LiH³⁺ along a magnetic field of 4.7e7 T

Nuclei of charges 3 and 1 are fixed on the z axis at −0.25 and 0.25, at distances r₁ and r₂ from the electron. In atomic units the nonrelativistic electron has H = ½(p + A)² − 100 − 3/r₁ − 1/r₂, with A = 100(−y, x, 0), so B = 200, and the lowest Landau level is at 0. In the 3D continuum, enclose E, the lowest level with L_z = −1.

Bounds, including those on constants and percentages, are rounded outwards (lower ones down, upper ones up), as are the least and greatest depths. Gaps and percentages come from the printed numbers.

A share 0.14 of p²/2 holds the united charge's level n = 2 at −2/0.14, and lowers the Landau level by 200(1 − √0.86) ≈ 14.53, so E ≥ −28.9.

The Landau level n costs 200n. Let Vₙ(z) be the attraction's element between levels 0 and n. A unit charge at the origin has V₀ = 10·[(1 − 2ζ²)g + 2ζ]/2, with ζ = 10·|z| and g = √π exp(ζ²) erfc ζ. That peaks at ½√(100π) ≤ 8.87, where (Vₙ/V₀)² = 1/8, 3/64 and 25/1024 for n = 1, 2, 3, and falls as 1/|z| − 0.01/|z|³. On n ≥ 1, a computed matrix norm gives 1/r ≤ 0.73n√B, so the attraction uses at most 4·0.73/√200 ≤ 0.21 of those levels' cost. Completing the square on them puts E between the lowest levels of the 1D wells V₀ (of all the nuclei) and
  W = V₀ + Y/0.79,  Y = Σ Vₙχₙ over all n ≥ 1.
Freezing z gives χₙ = Vₙ/(200n), and Schur's test allows the smoothed χₙ = (200n + ½p_z²)⁻¹Vₙ. The table's Y is summed from unrounded Vₙ.
z | axial attraction | V₀ | V₁ | V₂ | frozen Y | smoothed Y
−0.25 | ∞ | 28.5 | 9.45 | 5.8 | 0.59 | 0.44
0 | 16.0 | 14.1 | 1.06 | 0.18 | 0.0058 | 0.0075
0.25 | ∞ | 14.6 | 3.28 | 1.9 | 0.070 | 0.053
0.275 | 45.7 | 14.0 | 2.89 | 1.6 | 0.052 | 0.042
0.3 | 25.5 | 13.0 | 2.28 | 1.1 | 0.030 | 0.028
0.35 | 15.0 | 11.1 | 1.32 | 0.47 | 0.0093 | 0.010
0.45 | 9.29 | 8.36 | 0.478 | 0.093 | 0.0012 | 0.0015
0.75 | 5.00 | 4.90 | 0.0684 | 0.0033 | 2.3e-5 | 2.6e-5
2.25 | 1.70 | 1.70 | 0.00222 | 7.9e-6 | 2.5e-8 | 2.5e-8

The nodes of u″ = −q²u, q² = 2(depth + ε), count the levels below ε. Take ε = −17.9 with the frozen W's greatest depth in each step, and ε = −14.2 with V₀'s least. Start from u′/u = 4.08 and 5.33, for the depths 9.59 and 0 further left, and carry q and u′/u unrounded.
z | greatest | q | final u′/u | least | q | final u′/u
−0.58 to −0.47 | 13.1 | 3.10i | 3.56 | 9.55 | 3.05i | 4.03
−0.47 to −0.4 | 16.7 | 1.55i | 2.98 | 12.9 | 1.61i | 3.29
−0.4 to −0.36 | 19.6 | 1.84 | 2.54 | 16.5 | 2.14 | 2.74
−0.36 to −0.32 | 23.3 | 3.29 | 1.91 | 19.4 | 3.22 | 2.09
−0.32 to −0.29 | 26.4 | 4.12 | 1.32 | 22.9 | 4.17 | 1.48
−0.29 to −0.25 | 29.3 | 4.77 | 0.381 | 25.9 | 4.84 | 0.499
−0.25 to −0.21 | 29.3 | 4.77 | −0.534 | 26.1 | 4.88 | −0.456
−0.21 to −0.18 | 26.7 | 4.20 | −1.08 | 23.4 | 4.29 | −1.03
−0.18 to −0.14 | 23.8 | 3.44 | −1.63 | 20.2 | 3.46 | −1.57
−0.14 to −0.1 | 20.4 | 2.24 | −1.96 | 17.7 | 2.65 | −1.98
−0.1 to −0.04 | 17.8 | 0.447i | −2.20 | 15.1 | 1.34 | −2.37
−0.04 to 0.1 | 15.2 | 2.32i | −2.10 | 12.9 | 1.61i | −2.99
0.1 to 0.3 | 14.8 | 2.49i | −1.55 | 12.9 | 1.61i | −5.87
Beyond 0.3 the depths 13.1 and 0 add a node if u′/u < −3.10 and −5.33. With 0 and 1 nodes, −17.9 ≤ E ≤ −14.2.

With fine steps, and χ₁ to χ_N smoothed and used in the trial f(z)(|0⟩ + Σχₙ|n⟩):
N | lower | upper | gap/binding | seconds
0 | −16.18 | −16.00 | 1.1% | 0.4
1 | −16.155 | −16.090 | 0.40% | 0.5
3 | −16.152 | −16.106 | 0.29% | 0.4
10 | −16.151 | −16.109 | 0.26% | 0.4
40 | −16.151 | −16.109 | 0.26% | 0.4
Relative gaps use the electron's binding energy at the best upper bound, 16.109, or about 438 eV. The adiabatic approximation, which keeps V₀ alone, has its level between −16.005 and −16.003. So the fine steps account for a gap of at most 0.013%, and that approximation misses between 0.64% and 0.92% of the binding. The binding energy is overstated 1.79 times by the shared kinetic energy.

The adiabatic state has ⟨V₀⟩ ≈ 18.9, ⟨z⟩ ≈ −0.20 and √⟨z²⟩ ≈ 0.300 (uncertified), and rms distance from the axis √(4/200) ≈ 0.141.

At spacing R the nuclei repel with 3/R:
R | E from | to | total from | to
0.125 | −19.12 | −19.04 | 4.88 | 4.96
0.25 | −18.02 | −17.96 | −6.02 | −5.96
0.375 | −16.96 | −16.91 | −8.96 | −8.91
0.5 | −16.16 | −16.10 | −10.16 | −10.10
0.75 | −15.23 | −15.18 | −11.23 | −11.18
1 | −14.80 | −14.75 | −11.80 | −11.75
2 | −14.26 | −14.21 | −12.76 | −12.71
These points don't bracket a minimum. A lone Li²⁺ with L_z = −1 has its lowest level between −13.75 and −13.70, below every total here.